Raising a lower bound with T1 and T2 operators, a few at a time: two N–H σ bonds and one lone pair of ammonia oxide with its N–H5 bond stretched to 1.45 Å

Ammonia oxide (H₃NO, SMILES [NH3+][O-]), with its N–H5 bond stretched from 1.04 to 1.45 Å. Bond lengths in Å: N–H3 1.04. We keep 6 electrons in 5 atom-centred combinations of RHF/6-31G* orbitals, and freeze the other 12. They are 1 = sp(N→H3), 2 = s(H3), 3 = sp(N→H5), 4 = s(H5), 5 = p(O).

Let a_p and b_p remove an up and a down electron from orbital p, and E_pq = a_p†a_q + b_p†b_q. Then H = Σ h_pq E_pq + ½ Σ (pq|rs) (E_pq E_rs − δ_qr E_ps) is defined by these rounded integrals, with h_pq = h_qp and (pq|rs) = (qp|rs) = (rs|pq). Any others are set to zero. That can drop small repulsion integrals, apart from their mean field, which we add to h. With that and the rounding, this H is only a model of the active space. Energies are in millihartree.
h11 = −3103, h22 = −2154, h33 = −2906, h44 = −1971, h55 = −2340, h12 = −427, h13 = −120, h14 = −45, h15 = −62, h23 = −32, h24 = −24, h25 = 6, h34 = −176, h35 = −1, h45 = −2
(11|11) = 951, (11|22) = 524, (11|33) = 714, (11|44) = 327, (11|55) = 342, (22|22) = 796, (22|33) = 391, (22|44) = 242, (22|55) = 255, (33|33) = 809, (33|44) = 400, (33|55) = 347, (44|44) = 681, (44|55) = 242, (55|55) = 761
(12|12) = 17, (13|13) = 69, (14|14) = 2, (15|15) = 3, (23|23) = 7, (34|34) = 11, (35|35) = 2, (45|45) = 2
(11|12) = 7, (11|13) = 15, (11|14) = 9, (11|15) = −22, (11|23) = 3, (11|24) = −3, (11|34) = −24, (22|12) = 36, (22|13) = 6, (22|14) = 7, (22|15) = −8, (22|23) = −23, (22|24) = −10, (22|34) = −4, (22|35) = −2, (33|12) = −17, (33|13) = 31, (33|14) = 4, (33|15) = −10, (33|23) = 19, (33|34) = −6, (44|13) = 22, (44|14) = −4, (44|23) = 13, (44|34) = 15, (55|12) = −4, (55|13) = −16, (55|14) = 5, (55|15) = 4, (55|23) = 6, (55|24) = −3, (55|25) = 2, (55|34) = −18, (55|35) = 2
(12|13) = 3, (12|23) = −4, (12|34) = 2, (13|14) = −6, (13|15) = −3, (13|34) = 6, (13|35) = −3

E₀ is the lowest energy of this finite-basis H for 6 electrons with total spin 0. ⟨H⟩ is linear in the moments γ_pq = ⟨E_pq⟩ and Γ(pq|rs) = ⟨E_pq E_rs⟩ − δ_qr γ_ps, the spin-free one- and two-electron reduced density matrices (RDMs). As H is real, we can take the state to be real, with γ_pq = γ_qp and Γ(pq|rs) = Γ(rs|pq) = Γ(qp|sr). Minimizing ⟨H⟩ over all values of the moments that meet a chosen set of necessary conditions is a semidefinite program, and gives a lower bound (the variational 2-RDM method, or bootstrap).

Our operators are the excitations E_pq, the triplet excitations M_pq = √6 b_p†a_q, the singlet pairs S_pq = b_q a_p + b_p a_q, the triplet pairs T_pq = √6 a_q a_p, the hole pairs S† and T†, and c_p = √2 a_p and c†. The square roots only clear fractions. Averaging a state over all directions of its spin leaves γ and Γ unchanged, so we always do so, for trial states too. Then γ and Γ determine the averages of our operators' products, through ⟨a_p†a_q⟩ = γ_pq/2, ⟨a_p†b_r†b_s a_q⟩ = [2Γ(pq|rs) + Γ(ps|rq)]/6 and ⟨a_p†a_r†a_s a_q⟩ = [Γ(pq|rs) − Γ(ps|rq)]/6, and the same with a and b exchanged.

The N-representability conditions that we impose are:
- Sum rules, two for the number of electrons and one for the total spin: Σ γ_pp = 6, Σ_r Γ(pq|rr) = 5γ_pq and Σ_r Γ(pr|rq) = −γ_pq.
- The square O†O has ⟨O†O⟩ ≥ 0 for every real combination O of the operators in a chosen basis, so that their moment matrix ⟨A†B⟩ is positive semidefinite. It has a block for each type of operator, and the constant 1 counts as type E. Complete blocks give the P (S, T), Q (S†, T†) and G (E, M) conditions.

For a cubic operator O, the three-body terms cancel in the anticommutator {O†, O} = O†O + OO†, which we take as its square. So ⟨{O†, O}⟩ ≥ 0 is one more condition on the same moments (Erdahl). Cubic operators in the basis get blocks of their own, with entries ⟨{A†, B}⟩. The blocks Ec and Ma hold the products E_pq c_r (spin 1/2) and M_pq a_r (spin 3/2), and if complete they give the T2 condition. Sc and Ta hold S_pq c_r (spin 1/2) and T_pq a_r (spin 3/2), and give T1. Not all are independent, as S_pq c_r + S_qr c_p + S_rp c_q = 0. As in the T2′ condition, block Ec can also take linear operators L′ and L″, through ⟨(O + L′)†(O + L′) + (O + L″)(O + L″)†⟩ ≥ 0. We still write this as ⟨{O†, O}⟩, counting L′ and L″ among O's terms and marking them, as in c1′ and c1″.

This H is small enough to diagonalize, so we do that first. To make a trial state, we take the main kets of the exact lowest state, and optimize and round their amplitudes. This trial state, which we don't normalize, gives an upper bound. In its kets, pq creates the singlet pair a_p†b_q† + a_q†b_p†, and pp creates a_p†b_p†.
ψ = 500|11 34 55⟩ + 444|12 34 55⟩ + 416|11 33 55⟩ + 405|12 33 55⟩ + 298|11 44 55⟩ + 266|22 33 55⟩ + 250|22 34 55⟩ + 225|12 44 55⟩ + 111|22 44 55⟩ − 75|11 25 34⟩ − 62|11 25 33⟩ + 45|15 22 34⟩ − 44|11 25 44⟩ + 43|15 22 33⟩ − 34|11 24 55⟩ − 27|11 23 55⟩ + 23|15 22 44⟩ + 20|13 24 55⟩ − 18|24 33 55⟩ − 16|33 44 55⟩ − 14|14 33 55⟩ − 11|11 22 55⟩ + 10|14 22 55⟩ + 7|13 22 55⟩ + 5|11 22 34⟩ + 4|11 22 33⟩ − 4|15 24 33⟩ + 3|11 22 44⟩ − 3|13 44 55⟩ − 2|12 33 45⟩ + 2|25 33 44⟩
Its energy is U ≈ −10213.870, and its correlation energy, counted from the determinant of its most occupied natural orbitals, is 51. The orbitals hold 1.27, 0.75, 1.17, 0.83 and 1.98 electrons. By the gap we mean U minus the lower bound, and by a gain or loss a rise or fall of the lower bound. We also use E₀ to judge our progress and decide when to stop.

We start with every linear and quadratic operator in the basis. The bound is then −10215.111.

At each step we look for single operators or small groups that would rule out the current minimizer, and shortlist them, mainly by cheap estimates that use ψ. We try each candidate by solving again, and keep the one that raises the bound most per operator. Those that we show or work through are picked afterwards: the winner, and a sample that favours large gains and violations. Choices are made before rounding, and ties or very near ties are broken arbitrarily. Gains, losses and computed bounds follow from the rounded gaps, so a very small gain or loss shows as zero. Moments, matrix entries, weights and other diagnostics are each rounded from unrounded values, so they can disagree in the last digits, or show as zero when small. Numbers are computed in floating point unless they are called proved. Proved bounds are rounded outwards, and the windows between them come from the printed numbers, as do percentages. By the minimizer we mean the optimal moments, taken near their analytic centre if they aren't unique.

Step 1. The gap is 1.241. We try 21 candidates, and show 6.
Gains from some candidates: E13c4, E14c4, E23c3, E24c3 and E24c4 → 0.008; M11a2, M21a2, M31a4, M32a3 and M41a4 → 0.065; S13c2, S14c2, S23c1 and S24c1 → 0.001; S13c4, S14c3, S33c2, S44c1 and S44c5 → 0.178; S13c4, S14c3, S33c2 and S44c5 → 0.138; S14c3 and S34c1 → 0.026.
A larger group can help where its members can't. So when progress is slow, we may also add many of a block's operators at once, and repeatedly drop those that the certificate needs least. Of the groups along the way that are small enough for one step (never over 14) and keep over 15% of the gain that the pruning starts with, we take the one that gains most per operator. Blocks that are hardly violated or lack fewer than four operators are left out. A dash means that the operators added gain too little to be worth pruning, or that pruning left no such group. In block Ec the pruning starts from only 64 of the missing operators.
block | lowest eigenvalue if complete | missing operators | gain from all | group left by pruning | its gain | per operator
Ec | −0.012 | 135 | 1.215 | E13c1, E13c4, E14c3, E23c1, E24c4, E32c3, E33c2, E42c3, E42c4, E43c2, E44c4, c2′, c2″, c4″ | 0.194 | 0.014
Ma | −0.010 | 50 | 1.118 | M11a2, M11a4, M21a3, M21a5, M31a2, M31a4, M32a3, M32a4, M33a4, M34a5, M41a2, M41a3, M42a3, M42a5 | 0.691 | 0.049
Sc | −0.012 | 50 | 1.097 | S11c3, S11c4, S13c2, S13c4, S14c3, S22c3, S22c4, S23c1, S24c1, S33c4, S35c2, S44c1, S44c2, S44c3 | 0.551 | 0.039
We keep M11a2, M11a4, M21a3, M21a5, M31a2, M31a4, M32a3, M32a4, M33a4, M34a5, M41a2, M41a3, M42a3 and M42a5.

In tables, O combines the new operators, and perhaps some already in the basis, so that its square has a negative average at the minimizer.

Step 2, showing only what we keep:
step | gap | add | O | ⟨{O†, O}⟩ | in ψ | gain
2 | 0.550 | M12a4 | (no short one found with round coefficients and a sizeable violation) | – | – | 0.062

The dual solution is a certificate: it writes ⟨H⟩ as the bound plus nonnegative terms, such as weighted squares. A term's slack is its value in ψ, so the slacks add up to the gap and show where the bound, or ψ, falls short. In a tight certificate, an operator's square can therefore have a large weight only if the operator nearly annihilates ψ. A certificate's split into squares isn't unique, so squares that we quote in different places can come from different splits.

Step 3. The gap is 0.488. We try 39 candidates.
Terms with most slack, taking at most one from each block: the square of E22 − 0.96 E33 + 0.96 E12 − 0.86 E11 + … with weight 108 has 0.12; the square of M33a4 − 0.83 M31a4 + 0.59 M42a3 + 0.56 M32a3 + … with weight 28 has 0.05; the square of T12† + 0.77 T34† + 0.2 T14† + 0.2 T15† + … with weight 55 has 0.035.
As a check, we then solve for each operator not yet in block Ma, with these gains: M11a3 → 0.026; M11a5 → 0.028; M12a3 → 0.012; M12a5 → 0.018; M13a4 → 0.012; M13a5 → 0.005; M14a5 → 0.005; M21a2 → 0.028; M21a4 → 0.002; M22a3 → 0.011; M22a4 → 0.001; M22a5 → 0.030; M23a4 → 0.007; M23a5 → 0.006; M24a5 → 0.005; M31a3 → 0.005; M31a5 → 0.027; M32a5 → 0.045; M33a5 → 0.002; M41a4 → 0.009; M41a5 → 0.002; M42a4 → 0.009; M43a4 → 0.042; M43a5 → 0.005; M44a5 → 0.003; M51a2 → 0.020; M51a3 → 0.006; M51a4 → 0.006; M51a5 → 0.016; M52a3 → 0.005; M52a4 → 0.006; M52a5 → 0.009; M53a4 → 0.011; M53a5 → 0.014; M54a5 → 0.001.
The best of these is also the best of our candidates. We keep M32a5, which takes two electrons from s(H3) and p(O) and puts one into sp(N→H5). To see why M31a2 and M32a5 go together, note that M31a2|11 25 34⟩ = M32a5|12 34 55⟩. These kets have amplitudes −75 and 444 in ψ, so they cancel in M31a2 + 0.17 M32a5. Its square averages to 0.0063 in ψ, against 0.034 for M31a2 alone. The new certificate has M32a5 in the square of M31a2 − 0.51 M11a2 − 0.5 M33a4 + 0.16 M32a5 + …, with weight 39, and its cross terms with M32a5 supply −13 of the coefficient −16 of Γ(15|22) in ⟨H⟩.

If a square averages to −v at the minimizer, forcing it up to zero should raise the bound by about kv²/2, where k is its stiffness. A new operator often gains more than that, since it allows other squares too. One extra solve gives the stiffness of every square: 1/k = gᵀ(∇²Φ)⁻¹g, where g is the gradient of that average with respect to the independent moments, and Φ = −μ Σ log det is the interior-point solver's barrier, summed over the blocks and scalar inequalities, at the central path's point with μ = gap/200.

Step 4. The gap is 0.443. We try 39 candidates, and show 9.
Slack in each block or other part of the certificate, leaving out any that rounds to zero: E 0.214, M 0.027, S 0.025, S† 0.050, T† 0.042, Ma 0.085.
add | lowest eigenvector of the enlarged matrix | eigenvalue −v | eigenvector's square in ψ | k | kv²/2 | gain
M11a3 | 0.6 M11a2 + 0.5 M31a2 − 0.4 M31a4 + 0.09 M11a3 + … | −0.0012 | 0.00042 | 39000 | 0.028 | 0.027
M11a5 | 0.8 M11a2 − 0.4 M41a2 + 0.2 M11a5 − 0.2 M31a2 + … | −0.00057 | 0.00035 | 70000 | 0.011 | 0.027
M12a5 | 0.8 M11a2 − 0.5 M41a2 − 0.2 M42a3 + 0.2 M12a5 + … | −0.00036 | 0.00017 | 110000 | 0.007 | 0.017
M21a2 | 0.9 M21a2 − 0.2 M41a2 + 0.2 M31a2 − 0.2 M42a3 + … | −0.0015 | 0.00015 | 15000 | 0.017 | 0.025
M22a5 | 0.8 M11a2 − 0.4 M41a2 − 0.2 M42a3 − 0.2 M22a5 + … | −0.00057 | 0.00031 | 120000 | 0.019 | 0.034
M23a4 | 0.7 M23a4 + 0.4 M31a4 − 0.3 M42a3 + 0.3 M41a3 + … | −0.0017 | 0.00030 | 5200 | 0.008 | 0.011
M44a5 | 0.5 M33a4 − 0.5 M31a4 + 0.4 M42a3 − 0.05 M44a5 + … | −0.000072 | 0.00031 | 410000 | 0.001 | 0.003
M51a5 | 0.7 M11a2 − 0.3 M41a2 − 0.3 M51a5 − 0.3 M42a3 + … | −0.00026 | 0.00016 | 130000 | 0.004 | 0.010
M52a5 | 0.8 M11a2 − 0.4 M41a2 − 0.3 M52a5 − 0.3 M31a2 + … | −0.00020 | 0.00012 | 180000 | 0.004 | 0.009
We keep M22a5, which takes two electrons from s(H3) and p(O) and puts one into s(H3). Note that M11a2|15 22 34⟩ = M22a5|12 34 55⟩. These kets have amplitudes 45 and 444 in ψ, so they cancel in M11a2 − 0.1 M22a5. Its square averages to 0.0033 in ψ, against 0.021 for M11a2 alone. The new certificate has M22a5 in the square of M11a2 − 0.5 M41a2 − 0.18 M42a3 − 0.13 M22a5 − 0.11 M42a5 + …, with weight 73, and its cross terms with M22a5 supply −3.9 of the coefficient −6 of Γ(24|55) in ⟨H⟩.

Step 5. The gap is 0.409. We try 38 candidates, and show 8.
add | eigenvector | −v | in ψ | k | kv²/2 | gain
M11a3 | 0.6 M11a2 + 0.5 M31a2 − 0.3 M31a4 + 0.09 M11a3 + … | −0.0011 | 0.00038 | 37000 | 0.022 | 0.023
M13a4 | 0.7 M13a4 − 0.4 M31a4 + 0.3 M42a3 − 0.3 M11a2 + … | −0.0010 | 0.00024 | 6900 | 0.003 | 0.018
M21a2 | 0.9 M21a2 − 0.3 M41a2 − 0.2 M42a3 − 0.2 M32a4 + … | −0.0010 | 0.00019 | 20000 | 0.010 | 0.014
M21a2, M23a4, M41a4 | 0.6 M21a2 + 0.5 M42a3 − 0.3 M23a4 − 0.3 M41a4 + … | −0.0020 | 0.00035 | 14000 | 0.028 | 0.067
M21a2, M41a4 | 0.7 M21a2 + 0.3 M42a3 − 0.3 M41a4 − 0.3 M31a2 + … | −0.0018 | 0.00032 | 18000 | 0.029 | 0.053
M31a3 | 0.6 M31a2 − 0.5 M42a3 − 0.3 M31a3 − 0.2 M31a4 + … | −0.00077 | 0.00029 | 20000 | 0.006 | 0.012
M43a4 | 0.7 M11a2 + 0.6 M43a4 + 0.3 M31a2 + 0.1 M41a2 + … | −0.00073 | 0.00014 | 78000 | 0.021 | 0.035
M51a5 | 0.8 M11a2 − 0.4 M51a5 − 0.3 M41a2 − 0.3 M42a3 + … | −0.00021 | 0.00013 | 120000 | 0.003 | 0.007
We keep M43a4, which takes two electrons from sp(N→H5) and s(H5) and puts one into s(H5). Note that (M43a4)†|11 24 55⟩ = (M31a4)†|12 33 55⟩. These kets have amplitudes −34 and 405 in ψ, so they cancel in the adjoint of M43a4 + 0.084 M31a4. Its square averages to 0.0030 in ψ, against 0.0071 for M43a4 alone. The new certificate has M43a4 in the square of M11a2 + 0.57 M43a4 + 0.36 M33a4 + 0.09 M41a3 + 0.08 M31a4 + …, with weight 71, and its cross terms with M43a4 supply 7.2 of the coefficient 12 of Γ(13|34) in ⟨H⟩.

Step 6. The gap is 0.374. We try 36 candidates, and show 7.
add | eigenvector | −v | in ψ | k | kv²/2 | gain
M13a4 | 0.7 M13a4 − 0.4 M31a4 + 0.3 M42a3 + 0.3 M43a4 + … | −0.0013 | 0.00031 | 6400 | 0.005 | 0.013
M14a5 | 0.6 M11a2 + 0.4 M33a4 + 0.4 M31a4 + 0.012 M14a5 + … | −0.000075 | 0.00015 | 750000 | 0.002 | 0.006
M22a4 | 0.7 M31a2 + 0.5 M43a4 + 0.4 M11a2 − 0.04 M22a4 + … | −0.000085 | 0.00020 | 590000 | 0.002 | 0.005
M23a4 | 0.7 M23a4 + 0.4 M31a4 − 0.3 M42a3 + 0.3 M41a3 + … | −0.0014 | 0.00022 | 6300 | 0.006 | 0.008
M41a4 | 0.6 M42a3 − 0.5 M31a2 − 0.4 M41a4 + 0.3 M31a4 + … | −0.00077 | 0.00033 | 46000 | 0.014 | 0.020
M44a5 | 0.6 M33a4 + 0.4 M11a2 + 0.3 M43a4 − 0.07 M44a5 + … | −0.00014 | 0.00028 | 260000 | 0.003 | 0.006
M51a2 | 0.6 M11a2 + 0.4 M43a4 − 0.4 M51a2 − 0.3 M31a4 + … | −0.00062 | 0.00047 | 45000 | 0.009 | 0.026
We keep M51a2, which takes two electrons from sp(N→H3) and s(H3) and puts one into p(O).

Step 7. The gap is 0.348. We try 36 candidates, and show 9.
Terms with most slack: the square of E11 − 0.9 E12 − 0.73 E22 − 0.58 + … with weight 174 has 0.11; the square of M31a4 − 0.8 M42a3 − 0.73 M33a4 + 0.58 M41a3 + … with weight 28 has 0.036.
add | eigenvector | −v | in ψ | k | kv²/2 | gain
M12a3, M21a4, M52a4 | 0.4 M21a4 + 0.4 M41a2 + 0.4 M33a4 − 0.4 M31a2 + … | −0.0019 | 0.00047 | 4100 | 0.007 | 0.034
M13a4 | 0.7 M13a4 − 0.4 M31a4 + 0.3 M42a3 + 0.3 M43a4 + … | −0.0011 | 0.00024 | 6800 | 0.004 | 0.015
M21a2 | 0.7 M21a2 − 0.3 M42a3 + 0.3 M31a4 − 0.3 M32a4 + … | −0.00049 | 0.00015 | 29000 | 0.003 | 0.008
M22a4 | 0.6 M31a2 − 0.5 M41a2 + 0.4 M11a2 − 0.03 M22a4 + … | −0.000055 | 0.00021 | 340000 | 0.001 | 0.003
M23a4 | 0.7 M23a4 + 0.4 M31a4 + 0.3 M41a3 − 0.3 M42a3 + … | −0.0014 | 0.00020 | 6000 | 0.006 | 0.009
M33a5 | 0.5 M33a4 + 0.4 M42a3 − 0.4 M31a4 + 0.1 M33a5 + … | −0.00031 | 0.00035 | 140000 | 0.007 | 0.013
M41a4 | 0.6 M42a3 − 0.6 M31a2 − 0.3 M41a4 + 0.3 M31a4 + … | −0.00087 | 0.00035 | 50000 | 0.019 | 0.025
M43a5 | 0.5 M31a4 − 0.4 M33a4 − 0.4 M42a3 + 0.08 M43a5 + … | −0.00035 | 0.00035 | 160000 | 0.010 | 0.018
M44a5 | 0.5 M33a4 − 0.4 M31a4 + 0.4 M42a3 − 0.1 M44a5 + … | −0.00030 | 0.00035 | 180000 | 0.008 | 0.016
We keep M41a4, which takes two electrons from sp(N→H3) and s(H5) and puts one into s(H5). Note that M42a3|12 33 55⟩ = M41a4|11 34 55⟩. These kets have amplitudes 405 and 500 in ψ, so they cancel in M42a3 − 0.81 M41a4. Its square averages to 0.056 in ψ, against 1.0 for M42a3 alone. The new certificate has M41a4 in the square of M31a2 − 0.82 M42a3 + 0.46 M41a4 − 0.3 M32a4 + …, with weight 26.

Step 8. The gap is 0.323. We try 35 candidates, and show 10.
add | eigenvector | −v | in ψ | k | kv²/2 | gain
M12a3, M22a3, M53a5 | 0.6 M43a4 − 0.4 M41a2 + 0.4 M12a3 + 0.3 M53a5 + … | −0.0012 | 0.00043 | 13000 | 0.009 | 0.038
M12a5 | 0.5 M31a4 − 0.5 M11a2 + 0.3 M41a3 + 0.2 M12a5 + … | −0.00011 | 0.00032 | 320000 | 0.002 | 0.005
M13a4 | 0.7 M13a4 − 0.5 M31a4 − 0.3 M41a3 + 0.3 M43a4 + … | −0.0010 | 0.00023 | 10000 | 0.005 | 0.017
M13a5 | 0.6 M11a2 + 0.5 M33a4 + 0.4 M41a2 + 0.01 M13a5 + … | −0.000076 | 0.00021 | 980000 | 0.003 | 0.007
M23a4 | 0.8 M23a4 − 0.4 M42a3 − 0.2 M32a4 + 0.2 M41a4 + … | −0.00073 | 0.00022 | 5100 | 0.001 | 0.006
M31a3 | 0.6 M31a2 + 0.4 M42a3 + 0.3 M31a3 + 0.3 M32a4 + … | −0.00013 | 0.00019 | 150000 | 0.001 | 0.004
M42a4 | 0.5 M42a3 − 0.4 M42a4 − 0.4 M31a4 + 0.3 M32a4 + … | −0.00026 | 0.00020 | 62000 | 0.002 | 0.007
M43a5 | 0.7 M42a3 + 0.4 M32a4 + 0.4 M33a4 − 0.09 M43a5 + … | −0.00048 | 0.00036 | 120000 | 0.014 | 0.021
M44a5 | 0.7 M42a3 + 0.4 M33a4 + 0.4 M32a4 − 0.1 M44a5 + … | −0.00042 | 0.00036 | 150000 | 0.013 | 0.018
M52a3 | 0.7 M41a2 − 0.5 M31a2 + 0.4 M33a4 + 0.01 M52a3 + … | −0.00010 | 0.00018 | 390000 | 0.002 | 0.006
We keep M43a5, which takes two electrons from sp(N→H5) and p(O) and puts one into s(H5).

Step 9. The gap is 0.302. We try 34 candidates, and show 10.
Slack by part: E 0.126, M 0.013, S 0.014, S† 0.050, T† 0.028, Ma 0.071.
add | eigenvector | −v | in ψ | k | kv²/2 | gain
M11a5 | 0.7 M11a2 + 0.4 M31a4 + 0.3 M41a3 + 0.2 M11a5 + … | −0.00013 | 0.00018 | 450000 | 0.004 | 0.008
M12a3 | 0.6 M33a4 + 0.5 M43a4 + 0.3 M31a2 + 0.2 M12a3 + … | −0.00021 | 0.00034 | 34000 | 0.001 | 0.002
M12a3, M22a3 | 0.6 M11a2 + 0.4 M41a2 − 0.4 M43a4 − 0.3 M33a4 + … | −0.00066 | 0.00022 | 40000 | 0.009 | 0.020
M13a4 | 0.7 M13a4 − 0.4 M31a4 − 0.3 M41a3 + 0.3 M43a4 + … | −0.0010 | 0.00021 | 8500 | 0.004 | 0.012
M21a2 | 0.9 M21a2 − 0.3 M41a2 + 0.2 M11a2 − 0.2 M31a2 + … | −0.00083 | 0.00014 | 26000 | 0.009 | 0.018
M23a4 | 0.7 M23a4 − 0.5 M42a3 − 0.2 M32a4 + 0.2 M31a4 + … | −0.0010 | 0.00021 | 4400 | 0.002 | 0.006
M33a5 | 0.8 M11a2 − 0.3 M33a5 − 0.3 M31a2 + 0.2 M34a5 + … | −0.00014 | 0.00018 | 150000 | 0.001 | 0.006
M41a5 | 0.6 M11a2 − 0.5 M31a2 − 0.4 M41a2 − 0.03 M41a5 + … | −0.000065 | 0.00016 | 780000 | 0.002 | 0.004
M44a5 | 0.6 M31a4 + 0.3 M41a3 − 0.3 M44a5 + 0.3 M33a4 + … | −0.00025 | 0.00036 | 65000 | 0.002 | 0.007
M51a3 | 0.7 M41a2 + 0.5 M33a4 − 0.3 M31a2 − 0.014 M51a3 + … | −0.00013 | 0.00017 | 380000 | 0.003 | 0.010
We keep M21a2, which takes two electrons from sp(N→H3) and s(H3) and puts one into s(H3). Note that M21a2|11 25 34⟩ = M21a5|11 34 55⟩. These kets have amplitudes −75 and 500 in ψ, so they cancel in M21a2 + 0.15 M21a5. Its square averages to 0.0084 in ψ, against 0.055 for M21a2 alone. The new certificate has M21a2 in the square of M21a2 + 0.64 M11a2 + 0.48 M33a4 + 0.16 M21a5 − 0.12 M32a3 + …, with weight 36, and its cross terms with M21a2 supply −8.6 of the coefficient −34 of Γ(12|33) in ⟨H⟩.

Step 10. The gap is 0.284. We try 33 candidates, and show 7.
add | eigenvector | −v | in ψ | k | kv²/2 | gain
M11a3 | 0.6 M41a2 + 0.5 M11a2 + 0.4 M31a2 + 0.09 M11a3 + … | −0.00046 | 0.00012 | 84000 | 0.009 | 0.014
M22a3 | 0.8 M41a2 + 0.5 M11a2 − 0.3 M51a2 − 0.07 M22a3 + … | −0.00043 | 0.00021 | 94000 | 0.009 | 0.019
M23a4 | 0.8 M23a4 + 0.4 M31a4 − 0.3 M42a3 + 0.2 M41a3 + … | −0.0010 | 0.00014 | 6200 | 0.003 | 0.012
M42a4 | 0.6 M42a3 − 0.4 M42a4 + 0.4 M32a4 − 0.3 M31a4 + … | −0.00020 | 0.00017 | 190000 | 0.004 | 0.009
M51a4 | 0.7 M41a2 − 0.6 M31a2 + 0.2 M33a4 + 0.011 M51a4 + … | −0.00014 | 0.00019 | 290000 | 0.003 | 0.008
M51a5 | 0.5 M43a4 − 0.4 M31a4 − 0.4 M51a5 + 0.3 M42a3 + … | −0.00013 | 0.00017 | 320000 | 0.003 | 0.008
M53a5 | 0.7 M41a2 + 0.4 M33a4 − 0.3 M31a2 − 0.07 M53a5 + … | −0.00018 | 0.00023 | 400000 | 0.006 | 0.016
We keep M22a3, which takes two electrons from s(H3) and sp(N→H5) and puts one into s(H3).

Step 11. The gap is 0.265. We try 32 candidates, and show 9.
add | eigenvector | −v | in ψ | k | kv²/2 | gain
M12a5 | 0.5 M11a2 − 0.4 M31a4 + 0.3 M43a4 − 0.2 M12a5 + … | −0.00014 | 0.00025 | 300000 | 0.003 | 0.005
M13a4 | 0.7 M13a4 − 0.5 M31a4 − 0.3 M41a3 + 0.3 M43a4 + … | −0.00083 | 0.00022 | 12000 | 0.004 | 0.013
M13a5 | 0.6 M21a2 − 0.5 M42a3 − 0.4 M32a4 + 0.017 M13a5 + … | −0.00013 | 0.00013 | 530000 | 0.004 | 0.007
M21a4, M22a4 | 0.5 M31a2 − 0.4 M33a4 − 0.4 M41a2 − 0.3 M21a4 + … | −0.00083 | 0.00031 | 18000 | 0.006 | 0.022
M21a4, M24a5, M52a4 | 0.5 M31a2 − 0.5 M21a4 − 0.4 M12a4 − 0.4 M41a2 + … | −0.0014 | 0.00022 | 6800 | 0.007 | 0.025
M21a4, M54a5 | 0.5 M31a2 − 0.4 M33a4 − 0.4 M41a2 − 0.3 M21a4 + … | −0.0011 | 0.00042 | 11000 | 0.007 | 0.022
M23a4 | 0.8 M23a4 − 0.5 M42a3 + 0.2 M41a4 − 0.2 M32a4 + … | −0.00062 | 0.00018 | 5100 | 0.001 | 0.005
M51a5 | 0.5 M11a2 − 0.4 M51a5 − 0.4 M21a2 + 0.3 M42a3 + … | −0.00019 | 0.00012 | 200000 | 0.004 | 0.008
M52a4 | 0.5 M31a2 + 0.5 M11a2 − 0.4 M31a4 + 0.014 M52a4 + … | −0.00015 | 0.00012 | 220000 | 0.002 | 0.004
We keep M13a4, which takes two electrons from sp(N→H5) and s(H5) and puts one into sp(N→H3). The new certificate has M13a4 in the square of M41a2 − M31a2 − 0.63 M13a4 + 0.44 M33a4 + …, with weight 25, and its cross terms with M13a4 supply −41 of the coefficient −240 of γ13 in ⟨H⟩.

Step 12. The gap is 0.252. We try 31 candidates, and show 8.
Terms with most slack: the square of E11 − 0.9 E12 − 0.7 E22 − 0.62 + … with weight 199 has 0.10; the square of M42a3 − 0.58 M31a2 + 0.55 M32a4 − 0.53 M31a4 + … with weight 44 has 0.027.
add | eigenvector | −v | in ψ | k | kv²/2 | gain
M11a5 | 0.5 M21a2 + 0.5 M11a2 − 0.3 M31a2 + 0.2 M11a5 + … | −0.00015 | 0.00022 | 320000 | 0.004 | 0.008
M11a5, M12a5 | 0.5 M11a2 − 0.5 M12a5 − 0.4 M13a4 + 0.3 M11a5 + … | −0.00076 | 0.00018 | 64000 | 0.018 | 0.033
M12a3 | 0.6 M33a4 + 0.4 M31a4 + 0.3 M21a2 + 0.1 M12a3 + … | −0.00015 | 0.00017 | 130000 | 0.001 | 0.003
M14a5 | 0.5 M21a2 − 0.5 M42a3 − 0.3 M32a4 + 0.019 M14a5 + … | −0.00012 | 0.00015 | 450000 | 0.003 | 0.008
M21a4 | 0.6 M11a2 + 0.4 M41a2 + 0.4 M33a4 + 0.1 M21a4 + … | −0.00021 | 0.00020 | 150000 | 0.003 | 0.012
M23a4 | 0.7 M23a4 − 0.5 M42a3 − 0.2 M32a4 + 0.2 M31a4 + … | −0.00060 | 0.00018 | 6700 | 0.001 | 0.005
M42a4 | 0.5 M42a4 − 0.4 M42a3 + 0.4 M31a4 − 0.3 M21a2 + … | −0.00020 | 0.00015 | 250000 | 0.005 | 0.010
M52a4 | 0.5 M11a2 − 0.4 M31a4 − 0.4 M33a4 + 0.013 M52a4 + … | −0.00012 | 0.00012 | 350000 | 0.003 | 0.005
We keep M11a5 and M12a5.

Step 13. The gap is 0.219. We try 39 candidates, and show 10.
Slack by part: E 0.099, M 0.015, S 0.016, S† 0.032, T† 0.004, Ma 0.053.
add | eigenvector | −v | in ψ | k | kv²/2 | gain
M11a3, M12a3 | 0.5 M42a3 + 0.4 M11a3 + 0.4 M12a3 + 0.3 M32a4 + … | −0.00046 | 0.00045 | 23000 | 0.002 | 0.010
M11a3, M12a3, M21a4, M51a4, M52a4 | 0.4 M12a3 + 0.4 M11a3 + 0.3 M21a3 + 0.3 M42a3 + … | −0.00093 | 0.00025 | 14000 | 0.006 | 0.040
M11a3, M12a3, M23a4 | 0.5 M23a4 − 0.5 M42a3 − 0.3 M11a3 − 0.3 M12a3 + … | −0.00065 | 0.00038 | 10000 | 0.002 | 0.012
M11a3, M12a3, M23a4, M23a5, M52a3 | 0.5 M12a3 + 0.4 M21a3 + 0.4 M42a3 − 0.4 M23a4 + … | −0.0010 | 0.00022 | 9900 | 0.005 | 0.030
M11a3, M12a3, M23a5 | 0.4 M42a3 + 0.4 M12a3 + 0.3 M11a3 + 0.3 M21a3 + … | −0.00068 | 0.00029 | 18000 | 0.004 | 0.017
M11a3, M12a3, M23a5, M52a3 | 0.6 M12a3 + 0.4 M21a3 + 0.4 M42a3 + 0.3 M32a4 + … | −0.00083 | 0.00024 | 16000 | 0.006 | 0.026
M12a3, M13a5, M52a3 | 0.4 M12a3 + 0.4 M42a3 + 0.3 M21a3 − 0.3 M31a2 + … | −0.00053 | 0.00033 | 30000 | 0.004 | 0.016
M12a3, M23a5 | 0.5 M33a4 − 0.3 M41a2 + 0.3 M42a3 − 0.3 M31a2 + … | −0.00028 | 0.000077 | 110000 | 0.004 | 0.010
M12a3, M23a5, M52a3 | 0.5 M12a3 + 0.4 M21a3 + 0.4 M42a3 − 0.3 M31a2 + … | −0.00068 | 0.00018 | 24000 | 0.006 | 0.016
M23a5 | 0.6 M42a3 + 0.3 M32a4 − 0.3 M31a2 + 0.015 M23a5 + … | −0.000088 | 0.00012 | 340000 | 0.001 | 0.004
We keep M11a3, M12a3, M21a4, M51a4 and M52a4.

With 31 operators added, the bound is −10214.049 and the gap is 0.179. We stop here to keep the program small.

To judge what completing one block would gain, we can add up kv²/2 over the negative eigenvectors that it would have at the last minimizer:
block | lowest eigenvalue | Σ kv²/2 | gain
Ec | −0.0019 | 0.12 | 0.153
Ma | −0.00062 | 0.027 | 0.056
Sc | −0.00063 | 0.024 | 0.050
Ta | 0 | 0 | 0.000
Completing every cubic block would leave a gap of 0.024.

To see which of the first 12 choices still matter, we take each out of the final basis in turn:
operators | gain when added | loss if removed now
M11a2, M11a4, M21a3, M21a5, M31a2, M31a4, M32a3, M32a4, M33a4, M34a5, M41a2, M41a3, M42a3, M42a5 | 0.691 | 0.946
M12a4 | 0.062 | 0.023
M32a5 | 0.045 | 0.013
M22a5 | 0.034 | 0.010
M43a4 | 0.035 | 0.008
M51a2 | 0.026 | 0.030
M41a4 | 0.025 | 0.011
M43a5 | 0.021 | 0.019
M21a2 | 0.018 | 0.014
M22a3 | 0.019 | 0.018
M13a4 | 0.013 | 0.007
M11a5, M12a5 | 0.033 | 0.024

The sum-of-squares certificate for the conditions that we chose, rounded to rational numbers and verified in exact arithmetic, proves E₀ ≥ −10214.050. These are some of its main squares:
weight | operator | slack
111 | M41a2 − 0.24 M13a4 + 0.2 M42a5 − 0.18 M43a4 + … | 0.011
95 | M11a2 − 0.2 M12a5 − 0.19 M42a3 + 0.18 M11a5 + … | 0.007
59 | M33a4 + 0.48 M31a2 + 0.33 M12a3 + 0.23 M43a4 + … | 0.008
39 | M42a3 + 0.73 M32a4 − 0.66 M21a2 + 0.49 M32a3 + … | 0.011
33 | M31a2 + 0.54 M43a4 − 0.25 M12a5 − 0.24 M22a5 + … | 0.004
19 | M21a2 − 0.7 M31a4 − 0.44 M43a4 − 0.39 M41a3 + … | 0.004

With the trial state, we have proved −10214.050 ≤ E₀ ≤ −10213.869, a window of 0.181, or 0.35% of ψ's correlation energy. Our earlier diagonalization gave E₀ ≈ −10213.892, so the lower bound is off by 0.158 and the upper by 0.023.